Two-electron density-matrix bounds for arsine (AsH₃), (8e, 7o)

The model geometry is C3v, with these bond lengths in Å: each As–H 1.52. Angle: H1–As–H2 92°. H is the Coulomb Hamiltonian of 8 electrons in the 7 natural orbitals of a ¹A′ CASSCF/cc-pVDZ solution, with 14 inner orbitals (10 a′, 4 a″) kept full. This finite model is defined by its integrals in double precision, and its lower bounds say nothing about the continuum.

Orbitals (Cs labels; main atomic weights):
1 (a′): on As; As 4s 79%, H 1s 15%
2 (a′): σ(As–H); As 4p 68%, H 1s 31%
3 (a′): σ(As–H1); As 4p 46%, H1 1s 36%
4 (a″): σ(As–H2, As–H3); H2/H3 1s 53%, As 4p 46%
5 (a′): σ*(As–H1); As 4p 53%, H1 1s 30%
6 (a″): σ*(As–H2, As–H3); As 4p 53%, H2/H3 1s 46%
7 (a′): σ*(As–H); H 1s 49%, As 4p 26%

The determinant Φ with occupations |2222000⟩ lies at −2235.8975 hartree. E is H's lowest singlet eigenvalue, in millihartree (mEh) from there, and −E will be called the correlation energy. How closely does each positivity condition bound E, and what does it forbid?

Energy bounds are rounded outwards (lower ones down, upper ones up). The gaps and percentages that follow come from the printed numbers, and are rounded down where marked ≥.

⟨H⟩ is linear in the one- and two-electron density matrices (the moments), so its minimum under conditions that every state obeys is a lower bound, here certified in interval arithmetic. The minimizing moments are called the optimum. With annihilators a, occupations n = a†a and their total N, ⟨B†B⟩ ≥ 0 for any linear combination B of monomials aa (D), a†a† (Q) or a†a (G). For aaa (T1) or a†aa (T2), the three-electron terms cancel in ⟨B†B + BB†⟩ ≥ 0. The moments are spin-invariant, and obey the sum rules ⟨X(N − 8)⟩ = ⟨XS_z⟩ = 0 for X = 1 or a†a. So the 8 electrons form 10 singlet and 18 triplet pairs, and the 6 holes 6 and 9. The 365 distinct moments fill blocks of these sizes.
operators | A′ | A″
D, Q, spin 0 | 18 | 10
D, Q, spin 1 | 11 | 10
G, spin 0 | 29 | 20
G, spin 1 | 29 | 20
T1, spin 1/2 | 60 | 52
T1, spin 3/2 | 15 | 20
T2, spin 1/2 | 185 | 158
T2, spin 3/2 | 75 | 72

H couples Φ by V = 83 mEh to a function with occupations |2202200⟩ that lies Δ = 1063 above it, so those two alone reach about Δ/2 − √(V² + Δ²/4) = −6.4. Full CI (260 ¹A′ functions) gives a state Ψ with the leading weights |2222000⟩ 0.955, |2202200⟩ 0.0061, |2220020⟩ 0.0061, |2112101⟩ 0.0044, |2121011⟩ 0.0044, |2211110⟩ 0.0031 and occupations 1.994, 1.977, 1.969, 1.969, 0.034, 0.034, 0.024. Ψ proves E ≤ −52.7279 and is numerically exact, so a lower bound's gap to that is its own slack. Among cheaper upper bounds, CISD (51 functions) gives −51.16, CISDT (134 functions) gives −51.29 and CISDTQ (222 functions) gives −52.7157.

In the ladder, Pauli caps each spin orbital at one electron. An eigenvalue is the least value of a condition's mean square over B with coefficients of norm 1, and the last column has those below −10⁻⁵ of the next two conditions, at each optimum.
conditions | E ≥ | gap | gap over −E | seconds | eigenvalues
D | −2707 | 2654.2721 | 5034% | 0.1 | Q −1.9, G −5.7
D+Pauli | −1822 | 1769.2721 | 3355% | 0.1 | Q −1.0, G −3.3
DQ | −92.7 | 39.9721 | 76% | 0.2 | G −0.088, T1 −0.038
DG | −67.79 | 15.0621 | 29% | 0.2 | Q −0.039, T1 −0.030
DQG | −58.43 | 5.7021 | 11% | 0.3 | T1 −0.0051, T2 −0.0066
DQG+T1 | −54.567 | 1.8391 | 3.5% | 0.6 | T2 −0.0023
DQG+T2 | −52.7679 | 0.0400 | 0.076% | 2.7 | –
DQG+T1+T2 | −52.7676 | 0.0397 | 0.075% | 3.3 | –

D alone lets orbital 1 [on As] hold 3.13 electrons, and Pauli closes 33% of the D gap.

The D+Pauli optimum violates Q, for example on orbital 1 [on As]. For B = a†₁↑a†₁↓, B†B = (1−n₁↑)(1−n₁↓) = 1 − n₁↑ − n₁↓ + n₁↑n₁↓ has the mean 0.002 in Ψ, but −0.700 in that optimum. In all, Q closes 98% of the D+Pauli gap. Imposing this inequality alone gives E ≥ −1800, or 1.3% of the gain from Q.

The DQ optimum violates G, for example on orbitals 3 [σ(As–H1)] and 5 [σ*(As–H1)]. Take B₁ = a†₃↑a₃↓ and B₂ = a†₅↑a₅↓.
rounded mean of | Ψ | DQ
B₁†B₁ = (1−n₃↑)n₃↓ = n₃↓ − n₃↑n₃↓ | 0.006 | −0.002
B₂†B₂ = (1−n₅↑)n₅↓ = n₅↓ − n₅↑n₅↓ | 0.006 | −0.004
B₁†B₂ = a†₃↓a₃↑a†₅↑a₅↓ = a†₃↓a†₅↑a₅↓a₃↑ | 0.000 | 0.015
The last column's −0.004 for B₂ is already impossible, and the cross term makes it worse. For B = B₁ − B₂, ⟨B†B⟩ = −0.002 − 0.004 − 2×0.015 = −0.036, against 0.012 in Ψ. In all, G closes 86% of the DQ gap. Imposing this 2×2 block alone gives E ≥ −92.0, or 2.0% of the gain from G. All of G on these 2 orbitals gives E ≥ −92.0, or 2.0% of that gain.

The DG optimum violates Q, for example on orbital 2 [σ(As–H)]. For B = a†₂↑a†₂↓, B†B = (1−n₂↑)(1−n₂↓) = 1 − n₂↑ − n₂↓ + n₂↑n₂↓ has the mean 0.004 in Ψ, but −0.005 in that optimum. In all, Q closes 62% of the DG gap. Imposing this inequality alone gives E ≥ −67.74, or 0.5% of the gain from Q.

The DQG optimum violates T1, for example on orbitals 2 [σ(As–H)], 3 [σ(As–H1)], 4 [σ(As–H2, As–H3)], 5 [σ*(As–H1)], 6 [σ*(As–H2, As–H3)] and 7 [σ*(As–H)]. Take B₁ = a₅↑a₄↑a₂↑, B₂ = a₆↑a₃↑a₂↑ and B₃ = a₇↑a₄↑a₂↑ (braces are anticommutators).
rounded mean of | Ψ | DQG
{B₁†, B₁} = n₂↑n₄↑n₅↑ + (1−n₂↑)(1−n₄↑)(1−n₅↑) = 1 − n₂↑ − n₄↑ − n₅↑ + n₂↑n₄↑ + n₂↑n₅↑ + n₄↑n₅↑ | 0.0102 | 0.0094
{B₂†, B₂} = n₂↑n₃↑n₆↑ + (1−n₂↑)(1−n₃↑)(1−n₆↑) | 0.0102 | 0.0094
{B₃†, B₃} = n₂↑n₄↑n₇↑ + (1−n₂↑)(1−n₄↑)(1−n₇↑) | 0.0044 | 0.0023
{B₁†, B₂} = [n₂↑ + (1−n₂↑)]a†₄↑a†₅↑a₆↑a₃↑ = a†₄↑a†₅↑a₆↑a₃↑ | 0.0041 | 0.0058
{B₁†, B₃} = [n₂↑n₄↑ − (1−n₂↑)(1−n₄↑)]a†₅↑a₇↑ = −(1 − n₂↑ − n₄↑)a†₅↑a₇↑ | −0.0029 | −0.0030
{B₂†, B₃} = [n₂↑ + (1−n₂↑)]a†₃↑a†₆↑a₇↑a₄↑ = a†₃↑a†₆↑a₇↑a₄↑ | 0.0029 | 0.0030
For B = B₁ − B₂ + 2B₃, the last column gives ⟨B†B + BB†⟩ = 0.0094 + 0.0094 + 4×0.0023 − 2×0.0058 − 4×0.0030 − 4×0.0030 = −0.0076, against 0.0066 in Ψ. In all, T1 closes 68% of the DQG gap. Imposing this 3×3 block alone gives E ≥ −58.37, or 1.6% of the gain from T1. All of T1 on these 6 orbitals gives E ≥ −57.41, or 26% of that gain.

The DQG optimum violates T2, for example on orbitals 1 [on As], 2 [σ(As–H)] and 7 [σ*(As–H)]. Take B₁ = a†₂↓a₇↑a₁↑ and B₂ = a†₁↓a₇↑a₁↑.
rounded mean of | Ψ | DQG
{B₁†, B₁} = n₁↑(1−n₂↓)n₇↑ + (1−n₁↑)n₂↓(1−n₇↑) = n₂↓ − n₁↑n₂↓ + n₁↑n₇↑ − n₂↓n₇↑ | 0.0056 | 0.0067
{B₂†, B₂} = n₁↑(1−n₁↓)n₇↑ + (1−n₁↑)n₁↓(1−n₇↑) | 0.0011 | 0.0010
{B₁†, B₂} = −[n₁↑n₇↑ − (1−n₁↑)(1−n₇↑)]a†₁↓a₂↓ = (1 − n₁↑ − n₇↑)a†₁↓a₂↓ | 0.0020 | 0.0033
In the last column the cross term's size exceeds the Cauchy–Schwarz limit √(0.0067×0.0010) = 0.0026. For B = B₁ − 2B₂, ⟨B†B + BB†⟩ = 0.0067 + 4×0.0010 − 4×0.0033 = −0.0025, against 0.0020 in Ψ. In all, T2 closes 99.3% of the DQG gap. Imposing this 2×2 block alone gives E ≥ −58.40, or 0.5% of the gain from T2. All of T2 on these 3 orbitals gives E ≥ −58.29, or 2.5% of that gain.

The DQG+T1 optimum violates T2, for example on orbitals 5 [σ*(As–H1)], 6 [σ*(As–H2, As–H3)] and 7 [σ*(As–H)]. Take B₁ = a†₆↓a₆↑a₅↑ and B₂ = a†₇↓a₇↑a₅↑.
rounded mean of | Ψ | DQG+T1
{B₁†, B₁} = n₅↑n₆↑(1−n₆↓) + (1−n₅↑)(1−n₆↑)n₆↓ = n₆↓ + n₅↑n₆↑ − n₅↑n₆↓ − n₆↑n₆↓ | 0.003632 | 0.003041
{B₂†, B₂} = n₅↑n₇↑(1−n₇↓) + (1−n₅↑)(1−n₇↑)n₇↓ | 0.003645 | 0.002818
{B₁†, B₂} = [n₅↑ + (1−n₅↑)]a†₆↑a†₇↓a₇↑a₆↓ = a†₆↑a†₇↓a₇↑a₆↓ | −0.003586 | −0.002950
In the last column the cross term's size exceeds the Cauchy–Schwarz limit √(0.003041×0.002818) = 0.002927. For B = B₁ + B₂, ⟨B†B + BB†⟩ = 0.003041 + 0.002818 − 2×0.002950 = −0.000041, against 0.000105 in Ψ. In all, T2 closes 98% of the DQG+T1 gap. Imposing this 2×2 block alone gains next to nothing. All of T2 on these 3 orbitals gives E ≥ −54.564, or 0.2% of the gain from T2.

The optima's moments, here and above, are uncertified. In this selection, n with no arrow counts both spins, and S is an orbital's spin.
rounded mean of | Ψ | DQG+T1+T2 | DQG+T1 | DQG | DQ
n₁ | 1.994 | 1.994 | 1.993 | 1.990 | 1.980
n₂ | 1.977 | 1.977 | 1.975 | 1.975 | 1.962
n₃, n₄ | 1.969 | 1.969 | 1.967 | 1.966 | 1.958
n₅, n₆ | 0.034 | 0.034 | 0.037 | 0.040 | 0.051
n₇ | 0.024 | 0.024 | 0.024 | 0.024 | 0.040
a†₅↑a†₅↓a₃↓a₃↑ | −0.078 | −0.078 | −0.079 | −0.086 | −0.122
a†₅↑a†₅↓a₂↓a₂↑ | −0.038 | −0.038 | −0.035 | −0.032 | −0.049
a†₇↑a†₇↓a₃↓a₃↑ | −0.036 | −0.036 | −0.040 | −0.051 | −0.063
S₅·S₇ | −0.005 | −0.005 | −0.004 | −0.004 | −0.005
S₂·S₃ | −0.005 | −0.005 | −0.005 | −0.004 | −0.009

So −52.7676 ≤ E ≤ −52.7279. CISD provably holds at least 51.16/58.43 ≥ 87.5% of the correlation energy by DQG, and 51.16/52.7676 ≥ 96.9% by DQG+T1+T2.